The fourth gap of the optical superlattice 4 cos 2x − 6 cos 4x

An atom on the infinite line has H = −d²/dx² + V with V = 4 cos 2x − 6 cos 4x, of period π, in recoil units. Bound the gap between bands 4 and 5.

Bounds are rounded outwards (lower ones down, upper ones up). Percentages, and bounds on the gap for this V, come from the printed numbers.

V is even, so by Floquet theory gap n lies between the levels aₙ and bₙ that grow out of cos nx and sin nx. Here they are a₄ and b₄, of period π. Adding the amplitudes gives V ≥ v = −10.

a₄ is the third level among 1, cos 2x, cos 4x, …, where
V × 1 = 4 cos 2x − 6 cos 4x
V cos 2x = 2 − 3 cos 2x + 2 cos 4x − 3 cos 6x
V cos 4x = −3 + 2 cos 2x + 2 cos 6x − 3 cos 8x
V cos 6x = −3 cos 2x + 2 cos 4x + 2 cos 8x − 3 cos 10x
V cos 8x = −3 cos 4x + 2 cos 6x + 2 cos 10x − 3 cos 12x
Twice the mean of f(H − E)g, for f and g up to cos 8x, is the matrix

  [−2E, 4, −6, 0, 0]
  [4, 1 − E, 2, −3, 0]
  [−6, 2, 16 − E, 2, −3]
  [0, −3, 2, 36 − E, 2]
  [0, 0, −3, 2, 64 − E]

At E = 16.8094 its pivots in Gaussian elimination (exact in sign) are −33.6, −15.3, 0.369, 11.5 and −0.00740. As three are negative, min–max gives a₄ < 16.8094. On the omitted waves H − E ≥ q² + v − E, where q ≥ 10 is the wave number. So the Schur complement is at least the matrix minus Σ uuᵀ/(q² + v − E), with u each wave's column of couplings. For the lower bound take E = 16.8067:

omitted | u | denominator
cos 10x | (0, 0, 0, −3, 2) | 100 − 10 − 16.8067 = 73.1933
cos 12x | (0, 0, 0, 0, −3) | 144 − 10 − 16.8067 = 117.1933

The entries that change are
(4, 4): 19.1933 − 9/73.1933 ≈ 19.07034
(4, 5): 2 + 6/73.1933 ≈ 2.08197
(5, 5): 47.1933 − 4/73.1933 − 9/117.1933 ≈ 47.06185

The pivots become −33.6, −15.3, 0.372, 11.4 and 0.0188. As only two are negative, a₄ ≥ 16.8067.

b₄ is the second level among sin 2x, sin 4x, sin 6x, …, where
V sin 2x = 3 sin 2x + 2 sin 4x − 3 sin 6x
V sin 4x = 2 sin 2x + 2 sin 6x − 3 sin 8x
V sin 6x = −3 sin 2x + 2 sin 4x + 2 sin 8x − 3 sin 10x
V sin 8x = −3 sin 4x + 2 sin 6x + 2 sin 10x − 3 sin 12x
V sin 10x = −3 sin 6x + 2 sin 8x + 2 sin 12x − 3 sin 14x
Up to sin 10x the matrix is

  [7 − E, 2, −3, 0, 0]
  [2, 16 − E, 2, −3, 0]
  [−3, 2, 36 − E, 2, −3]
  [0, −3, 2, 64 − E, 2]
  [0, 0, −3, 2, 100 − E]

At E = 16.144 its pivots are −9.14, 0.293, 14.7, 0.320 and −1.83. As two are negative, b₄ < 16.144. For the lower bound take E = 16.1436:

omitted | u | denominator
sin 12x | (0, 0, 0, −3, 2) | 144 − 10 − 16.1436 = 117.8564
sin 14x | (0, 0, 0, 0, −3) | 196 − 10 − 16.1436 = 169.8564

The entries that change are
(4, 4): 47.8564 − 9/117.8564 ≈ 47.78004
(4, 5): 2 + 6/117.8564 ≈ 2.05091
(5, 5): 83.8564 − 4/117.8564 − 9/169.8564 ≈ 83.76947

The pivots become −9.14, 0.294, 14.7, 0.341 and 2.01. As only one is negative, b₄ ≥ 16.1436.

So 0.6627 ≤ a₄ − b₄ ≤ 0.6658. With other numbers of waves in each sector:

waves | b₄ | a₄ | uncertainty/gap | time
3 | [16.09, 16.34] | [16.64, 17.16] | 116% | 2 ms
4 | [16.1434, 16.1453] | [16.75, 17.01] | 39% | 2 ms
5 | [16.14363, 16.14398] | [16.8067, 16.8094] | 0.46% | 2 ms
6 | [16.1436593, 16.1436609] | [16.80701, 16.80739] | 0.058% | 2 ms
7 | [16.14365944, 16.14365955] | [16.8070470, 16.8070491] | 0.00033% | 2 ms

The gap therefore lies in [0.66338745, 0.66338966].

Perturbatively, a₄ − b₄ is about twice the amplitude for scattering from wave number −4 to 4. Keeping only forward steps:
−4 → −2 → 0 → 2 → 4: 2×2×2×2/(12×16×12) ≈ 0.006944
−4 → −2 → 0 → 4: 2×2×(−3)/(12×16) ≈ −0.06250
−4 → −2 → 2 → 4: 2×(−3)×2/(12×12) ≈ −0.08333
−4 → 0 → 2 → 4: (−3)×2×2/(16×12) ≈ −0.06250
−4 → 0 → 4: (−3)×(−3)/16 ≈ 0.5625
Twice their sum is about 0.722, which is 1.09 times the true value.

Changing one amplitude:

amplitude of cos 4x | a₄ − b₄
6 | [1.39, 1.40]
0 | [0.0135, 0.0136]
−3 | [0.0835, 0.0836]
−6 | [0.663, 0.664]
−12 | [2.89, 2.90]
−18 | [5.85, 5.86]